Rotational levels of ¹¹⁵In¹²C up to J = 80

For the ⁴Σ⁻ state of ¹¹⁵In¹²C, with electron spin ignored, let ρ = r/(2.201 Å) > 0 be the scaled bond length and z = 1 − 1/ρ. At rotational quantum number J, in cm⁻¹,

H_J = 0.3203(−d²/dρ² + J(J + 1)/ρ²) + V, V = 187800z² − 188000z³ − 126000z⁴ − 370000z⁵ + 3500000z⁶.

The constant B = 0.3203 belongs to the reduced mass 10.865 u. V was fitted to CCSD(T)/def2-TZVPP energies from 1.94 to 2.71 Å (rms error 2 cm⁻¹ about its unrounded minimum) and made to keep a single well outside that range; the rounded numbers define H_J.

Bound the lowest eigenvalue E(J) for J ≤ 80, and the rotational constant B₀ = 0.3203⟨1/ρ²⟩ of the J = 0 state. All claims are about this model, not about experiment.

Bounds, including the coefficients of linear ones, the range of B₀'s percentage change and any figure marked "at least", are rounded outwards (lower ones down, upper ones up). Gaps and percentages come from the printed numbers.

By Sturm's theorem V ≥ 138640(z − 0.0003)² − 0.05 for all z < 1. The right side is Kratzer's potential, 138640/ρ² − 277196.8/ρ + 138556.8. Its 1/ρ² term joins the centrifugal one, leaving a Coulomb problem at any J. With g = 138640/0.3203 = 432844.209 and n = ½ + √(g + (J + ½)²),

E(J) ≥ 138640·0.9997²·(1 − g/n²) − 0.05.

At J = 0, n = 658.409157 and E ≥ 210.3; at J = 80, n = 663.315554 and E ≥ 2249.4. The curve 138000z², also under V and with its own g = 430846.082, gives a lower bound β on the next level when n is raised by 1.

Trial functions ρ^p exp(−bρ) have rational moments. For J = 0 take p = 764.76 and b = 763, so that (1529.52 − k)⟨zᵏ⁺¹⟩ = (3.52 − 2k)⟨zᵏ⟩ + k⟨zᵏ⁻¹⟩ and ⟨z⟩ = 0.00230, ⟨z²⟩ = 0.000656516, ⟨z³⟩ = 2.81×10⁻⁶, ⟨z⁴⟩ = 1.29×10⁻⁶, ⟨z⁵⟩ = 3.58×10⁻⁹ and ⟨z⁶⟩ = 4.20×10⁻⁹. The kinetic energy is 0.3203·763²/1528.52 = 121.993 and ⟨V⟩ = 123.294 − 0.528 − 0.162 − 0.001 + 0.015. The sum ε, rounded up below, is an upper bound, and with the variance σ² Temple's lower bound is ε − σ²/(β − ε).

J | Kratzer's bound | p | b | ε | σ² | β | Temple's bound
0 | 210.3 | 764.76 | 763 | 244.62 | 60.9 | 628.6 | 244.45
20 | 344.4 | 764.3 | 762 | 378.52 | 60.8 | 762.1 | 378.35
40 | 732.1 | 763.9 | 760 | 766.37 | 60.5 | 1148.3 | 766.20
60 | 1369.5 | 759.5 | 753 | 1404.97 | 61.5 | 1783.1 | 1404.80
80 | 2249.4 | 756.2 | 746 | 2289.01 | 61.5 | 2659.5 | 2288.84

At J = 80 the gap between the bounds, relative to the rotational energy 2044, is 1.9% with Kratzer's curve (200 ms) and 0.0083% with Temple's (60 ms, given β). Mixing in the powers ρ^(p−2) to ρ^(p+2) gives [2288.964532, 2288.964610], or 3.8×10⁻⁶% (5 ms, given β, p and b), and with ρ^(p−4) to ρ^(p+4) the gap is 4.9×10⁻⁸% (5 ms). Those nine functions give 244.569042 ≤ E(0) ≤ 244.569043, 378.468969 ≤ E(20) ≤ 378.468970, 766.321783 ≤ E(40) ≤ 766.321784, 1404.923138 ≤ E(60) ≤ 1404.923139 and 2288.964598 ≤ E(80) ≤ 2288.964599.

H_J is linear in λ = J(J + 1), so E is a minimum of linear functions and concave in λ. It lies above the chord from λ = 0 to 6480, and below the line given by the J = 0 trial function, whose ⟨1/ρ²⟩ is 1526²/(1529.52·1528.52). For all 81 values of J at once,

244.569 + 0.315493λ ≤ E(J) ≤ 244.62 + 0.319037λ.

At J = 40 (λ = 1640) this reads 761.97752 ≤ E ≤ 767.84068. The chord loses 4.3 there, against 34 for Kratzer's curve.

B₀ is the slope at λ = 0, so it lies between the slopes of the chords on either side. The operator is just as well defined for the unphysical λ = ±¼. Thirteen functions give E ≥ 244.489282579 at λ = −¼, E ≤ 244.569042391 at 0 and E ≥ 244.648802133 at ¼, so 0.31903896 ≤ B₀ ≤ 0.31903925. Zero-point motion thus changes the rotational constant of ¹¹⁵In¹²C by −0.3938% to −0.3936%. Dunham's first-order estimate, with ω = 2√(0.3203·187800) and a₁ = −188000/187800 − 2, is B + 3B²(1 + a₁)/ω = 0.31904443, too high by at least 5.1×10⁻⁶.

Concavity also makes the rigid rotor E(0) + B₀λ an upper bound. Its certified excess, beside the usual centrifugal estimate (0.3203²/187800)λ², is:

J | excess | estimate
20 | [0.09643, 0.09656] | 0.0963645
40 | [1.47115, 1.47163] | 1.46928
60 | [7.3284, 7.3296] | 7.3178
80 | [22.9769, 22.9788] | 22.9387

At J = 80 the estimate is too low by at least 0.038.

Gaps and ratios use the printed bounds unless stated. Intermediate decimals and uncertified values are each rounded from full precision.